The three lowest ¹D levels of Be²⁺, with all forces screened at κ = 0.1

Two electrons move in continuous space around a fixed nucleus of charge 4. In atomic units,
H = p₁²/2 + p₂²/2 − 4exp(−0.1r₁)/r₁ − 4exp(−0.1r₂)/r₂ + exp(−0.1r₁₂)/r₁₂.
The ¹D sector has L = 2, even parity and symmetry in the positions of 1 and 2. Its continuum starts at E∞, the screened 1s energy of Be³⁺. Enclose its lowest levels E₁ ≤ E₂ ≤ E₃, relative to the binding energies Bₖ = E∞ − Eₖ, taking the bound on E₄ from a homotopy.

Bounds and the final ranges are rounded outwards (lower ends down, upper ends up), but Ritz values along the path to the nearest. Gaps, shortfalls and margins come from the printed numbers, unless stated otherwise.

The start. Dropping exp(−0.1r₁₂)/r₁₂ leaves H(0), two electrons in −4exp(−0.1r)/r. Counting nodes in interval arithmetic gives −7.607379103 ≤ E∞ ≤ −7.607379102. Every other orbital lies above −1.7, and twice that exceeds E∞, so below E∞ one electron stays in 1s. Screening raises a level by between 0 and 0.4:
orbital | Coulomb | screened ≥ | Coulomb + 0.4
3d | −0.8888889 | −0.5371705 | −0.4888889
4d | −0.5000000 | −0.1899273 | −0.1000000
5d | −0.3200000 | −0.0566504 | 0.0800000
6d | −0.2222222 | −0.0081452 | 0.1777778
There is no 7d level below −0.0003.
Adding E∞, the lowest ¹D levels of H(0) are at least −8.144550 (1s3d), −7.797307 (1s4d), −7.664030 (1s5d), −7.615525 (1s6d) and −7.607680 (all the rest).

The homotopy. H(t) = H(0) + t exp(−0.1r₁₂)/r₁₂ increases with t, so a lower bound on a level holds for all later t. Each step picks a t at which level j is still under the known bound ρ on level j + 1, and bounds level j by Temple's inequality, Eⱼ ≥ ⟨H⟩ − σ²/(ρ − ⟨H⟩), for a function of 129 terms with variance σ². It starts from H(0)'s level 5, and rounds each bound down:
t | known | ⟨H(t)⟩ | σ² | new
0.405 | E₅ ≥ −7.60768 | −7.6088627 | 1.374e-6 | E₄ ≥ −7.610025
So the index falls from 5 to 4.

The lowest Ritz values along the path, in the homotopy's space of 129 terms, with – for those above E∞:
t | E₁ | E₂ | E₃ | E₄
0 | −8.144546 | −7.797306 | −7.664029 | −7.615524
0.25 | −8.061605 | −7.761000 | −7.648716 | −7.610935
0.5 | −7.985698 | −7.728577 | −7.635782 | −7.607925
0.75 | −7.916747 | −7.699992 | −7.625194 | –
1 | −7.854700 | −7.675214 | −7.616928 | –

Temple and Lehmann. Take the bound on E₄ as ρ = −7.610025. No level lies between E₃ and ρ, so (H − E₃)(H + 7.610025) ≥ 0. Any ψ with ⟨H⟩ < −7.610025 and variance σ² then gives E₃ ≥ ⟨H⟩ − σ²/(−7.610025 − ⟨H⟩). Temple's bound uses the third Rayleigh–Ritz function, and Lehmann's the function that maximizes the right-hand side, among
ψ = [w₂²P(Ω) + w₁w₂P(Ω − 2) + w₁²P(Ω − 4)] exp(−4r₁ − 0.46r₂) + [w₂²P(Ω − 2) + w₁w₂P(Ω − 3)] exp(−4r₁ − 4r₂) + (1 ↔ 2),
where wⱼ = xⱼ + iyⱼ, and each P(n) is any polynomial of degree n in r₁, r₂, r₁₂ (absent for n < 0). The table gives the Ritz upper bound, that function's variance, the two lower bounds, and the gap from Lehmann to Ritz.
Ω | terms | Ritz | σ² | Temple | Lehmann | gap/B₃ | seconds
1 | 4 | 0.2881 | 21.5 | – | – | – | 0.08
2 | 12 | −7.6143 | 0.00111 | −7.88 | −7.665 | 5.3 | 0.3
3 | 29 | −7.6144 | 0.001817 | −8.03 | −7.660 | 4.8 | 0.6
4 | 59 | −7.6168 | 2.46e-4 | −7.654 | −7.6261 | 0.97 | 1
5 | 107 | −7.6168 | 2.14e-4 | −7.649 | −7.6202 | 0.36 | 3
6 | 177 | −7.61692 | 3.88e-6 | −7.61749 | −7.61725 | 0.035 | 6
Up to Ω = 1 the Ritz value exceeds −7.610025, so no lower bound is given. Interval arithmetic certifies −7.61725 ≤ E₃ ≤ −7.61692, and the upper bound gives the scale B₃ ≈ 0.00954.

Where the slack in E₃ is. By quadrature, each range of the larger distance holds these shares of the Ritz function's probability and variance:
max(r₁, r₂) | probability at Ω = 5 | σ² at Ω = 2 | σ² at Ω = 5
below 0.1 | < 0.1% | < 0.1% | 0.4%
0.1 to 1 | 0.1% | 41.9% | 74.6%
1 to 20 | 72.7% | 56.0% | 23.7%
20 to 40 | 27.2% | 2.1% | 1.3%
above 40 | < 0.1% | < 0.1% | < 0.1%

Level 2. The lower bound on E₃, rounded down, now serves as ρ = −7.6173, with
ψ = [w₂²P(Ω) + w₁w₂P(Ω − 2) + w₁²P(Ω − 4)] exp(−4r₁ − 0.75r₂) + [w₂²P(Ω − 2) + w₁w₂P(Ω − 3)] exp(−4r₁ − 4r₂) + (1 ↔ 2).
Ω | terms | Ritz | σ² | Temple | Lehmann | gap/B₂ | seconds
1 | 4 | −7.670 | 0.00270 | −7.722 | −7.721 | 0.75 | 0.08
2 | 12 | −7.6737 | 0.00172 | −7.705 | −7.696 | 0.33 | 0.3
3 | 29 | −7.6750 | 5.66e-4 | −7.6849 | −7.6813 | 0.093 | 0.6
4 | 59 | −7.67519 | 1.03e-4 | −7.6770 | −7.67617 | 0.014 | 1
5 | 107 | −7.67521 | 1.28e-5 | −7.67544 | −7.67532 | 0.0016 | 3
6 | 177 | −7.6752145 | 1.14e-6 | −7.675235 | −7.6752227 | 1.2e-4 | 6
So −7.6752227 ≤ E₂ ≤ −7.6752145, and the upper bound gives the scale B₂ ≈ 0.06784.

A certificate of 9 terms:
ψ = (1 − 0.29r₂ + 0.02r₁₂ + 0.029r₂² − 0.0033r₁₂² − 0.0039r₂³ + 0.00015r₁₂³) w₂² exp(−4r₁ − 0.75r₂) + (−1.2r₂ + 0.82r₁₂) w₂² exp(−4r₁ − 4r₂) + (1 ↔ 2)
has ⟨H⟩ ≈ −7.67440 and σ² ≈ 5.49e-4. Subtracting 5.49e-4/0.0571 gives E₂ ≥ −7.6841, which is 0.13 B₂ short of the upper bound. Refitting without each term in turn, with unrounded coefficients, multiplies the shortfall by 5.1, 2.2, 1.3, 1.2, 1.2, 1.5, 1.1, 1.2, 1.4.

What mattered for E₂. With the space at Ω = 5 restricted in one way at a time, the unrounded bounds lie this far from the unrounded Ritz value at Ω = 6, in units of B₂:
restriction | terms | Ritz above | Lehmann below
full space | 107 | 1.9e-5 | 0.0015
without exp(−4r₁ − 4r₂) | 80 | 2.2e-4 | 0.052
no r₁₂ in P | 48 | 8.6e-4 | 0.11
even powers of r₁₂ in P | 68 | 1.5e-4 | 0.059
P linear in r₁₂ | 78 | 3.5e-5 | 0.012
P quadratic in r₁₂ | 95 | 2.0e-5 | 0.0023
only the factor w₂² | 76 | 1.3e-4 | 0.017

Level 1. The lower bound on E₂, rounded down, now serves as ρ = −7.676, with
ψ = [w₂²P(Ω) + w₁w₂P(Ω − 2) + w₁²P(Ω − 4)] exp(−4r₁ − 1.3r₂) + [w₂²P(Ω − 2) + w₁w₂P(Ω − 3)] exp(−4r₁ − 4r₂) + (1 ↔ 2).
Ω | terms | Ritz | σ² | Temple | Lehmann | gap/B₁ | seconds
0 | 1 | −7.798 | 0.0472 | −8.19 | −8.19 | 1.6 | 0.03
1 | 4 | −7.8478 | 0.00752 | −7.892 | −7.879 | 0.13 | 0.05
2 | 12 | −7.8539 | 0.00253 | −7.869 | −7.8612 | 0.030 | 0.2
3 | 29 | −7.85464 | 4.24e-4 | −7.8571 | −7.8560 | 0.0055 | 0.5
4 | 59 | −7.854699 | 4.61e-5 | −7.85496 | −7.85483 | 5.3e-4 | 1
5 | 107 | −7.8547026 | 3.87e-6 | −7.854725 | −7.854714 | 4.6e-5 | 3
6 | 177 | −7.85470282 | 3.75e-7 | −7.8547050 | −7.85470374 | 3.7e-6 | 6
So −7.85470374 ≤ E₁ ≤ −7.85470282, and the upper bound gives the scale B₁ ≈ 0.2473.

A certificate of 8 terms:
ψ = (1 + 0.56r₂ − 0.19r₁r₂ + 0.19r₁r₁₂ + 0.021r₂³ + 0.035r₁r₂r₁₂ − 0.035r₁r₁₂²) w₂² exp(−4r₁ − 1.3r₂) + (0.82r₁₂) w₂² exp(−4r₁ − 4r₂) + (1 ↔ 2)
has ⟨H⟩ ≈ −7.85435 and σ² ≈ 8.97e-4. Subtracting 8.97e-4/0.17835 gives E₁ ≥ −7.8594, which is 0.019 B₁ short of the upper bound. Refitted without each term in turn, the shortfall grows by factors of 8.0, 5.4, 2.0, 2.0, 2.3, 1.3, 1.3, 1.5.

Uncertified moments of three trial functions for E₁, where a cusp is the mean logarithmic slope of ψ at contact:
function | Ritz, Ω = 2 | Lehmann, Ω = 2 | Ritz, Ω = 6
⟨r₁⟩ = ⟨r₂⟩ | 1.992 | 1.946 | 2.029
⟨r₁₂⟩ | 3.631 | 3.540 | 3.705
⟨1/r₁₂⟩ | 0.3218 | 0.3281 | 0.3183
cusp in r₁ (Kato's value: −4) | −3.998 | −3.999 | −4.000

What the starting level buys:
start at t = 0 | steps in t | E₄ ≥ | margin over E₃'s upper bound, in B₃
E₄ ≥ −7.615525 | none | −7.615525 | 0.15
E₅ ≥ −7.60768 | 0.405 | −7.610025 | 0.72

What follows. One unit of energy is about 27.211 eV, and the approximate values come from the lower ends. The last 2 columns show how far each lower bound falls short of the best upper one, divided by that level's scale.
k | Bₖ | ≈ Bₖ in eV | H(0) | Lehmann
1 | 0.24732371 to 0.24732464 | 6.73 | 1.2 | 3.7e-6
2 | 0.0678353 to 0.0678436 | 1.85 | 1.8 | 1.2e-4
3 | 0.00954 to 0.00988 | 0.260 | 4.9 | 0.035
Any fourth ¹D level is bound by at most 0.0027.